Temple and Schur bounds for Fe₄ as a sulfide-bridged cubane

Sites 1, 2, 3 are Fe²⁺ (s = 2); site 4 is Fe³⁺ (s = 5/2). H = Σ J Sᵢ·Sⱼ over 6 bonds (model values, cm⁻¹):
J = 180 on 2–3
J = 150 on 1–4
J = 100 on 2–4, 3–4
J = 50 on 1–2, 1–3
Bound E(S), the lowest energy of total spin S, and find the ground state's spin.

Bounds are rounded outwards (lower ones down, upper ones up), and the squared elements w and the terms of Schur's sum are rounded up. Errors and differences come from the printed numbers.

With S(…) summing spins, H is H₀ = 180 S₂·S₃ + 50 S₁·S(2,3) + 100 S(1,2,3)·S₄ plus V = 50 S₁·S₄. If S(2,3) and S(1,2,3) have spins a and b, H₀ has Kambe's levels ε = 65 a(a+1) − 25 b(b+1) + 50 S(S+1) − 1667.5. Also 50 S₁·S₄ ≥ −50×2×(5/2 + 1) = −350.

By Weyl, a sector's nth level is at least its nth ε − 350; ρ is this bound for n = 2. Its first Kambe state has ⟨H⟩ = η ≥ E, where each bond of V adds J × projection factors × the dot product of the groups it joins. V's squared elements w to other states follow from 6j symbols, and only nonzero ones are listed. Temple gives E ≥ η − Σw/(ρ − η) if η < ρ. The Schur complement gives E ≥ L if L < ρ and Σ w/(ε − 350 − L) ≤ η − L.

S = 1/2, 9 multiplets: (a, b) = (1, 3) at ε = −1800, (0, 2) at −1780, (1, 2) at −1650, (2, 3) at −1540, …
  η = −1800 + 50×(2/3)×(−10) = −6400/3, between −2133.334 and −2133.333, and ρ = −2130.
  To (1, 2) at −1650: w = 50²×7/18 < 972.3
  Temple: E ≥ −2133.334 − 972.3/3.333 ≥ −2425.06, worse than Weyl's −2150.
  Schur: L = −2140.27 works, as 972.3/140.27 ≤ 6.932 ≤ 6.936.

S = 3/2, 15 multiplets: (a, b) = (1, 3) at ε = −1650, (0, 2) at −1630, (2, 4) at −1590, (1, 2) at −1500, …
  η = −1650 + 50×(2/3)×(−17/2) = −5800/3, between −1933.334 and −1933.333, and ρ = −1980.
  To (1, 2) at −1500: w = 50²×64/45 < 3556
  Temple fails, as η ≥ ρ.
  Schur: L = −1980.01 works, as 3556/130.01 ≤ 27.352 ≤ 46.676. Only L < ρ stops L from rising, although V doesn't couple the first state to the second.

Diagonalization certifies −2138.2783 ≤ E(1/2) ≤ −2138.2782. Errors from that upper end, relative to η − E ≈ −2133.333 + 2138.2782 = 4.9452, with Schur and Ritz keeping the lowest Kambe states exactly:
  Weyl: ≥ −2150 (237%)
  Temple: ≥ −2425.06 (5799%)
  1 to 2 states: ≥ −2140.27 (40%), ≤ −2133.333 (100%)
  3 states: ≥ −2138.2783 (<0.01%), ≤ −2138.2782 (<0.01%)
Second-order perturbation theory, −2133.333 − 972.3/150 ≈ −2139.82, is too low by 31% of η − E.

For other spins Weyl gives E(5/2) ≥ −1750 from (1, 3), E(7/2) ≥ −1400 from (1, 3), E(9/2) ≥ −950 from (1, 3), and no less for the rest. So S = 1/2 is lowest, by between −1980.01 + 2138.2782 = 158.2682 and −1933.333 + 2138.2783 = 204.9453 cm⁻¹.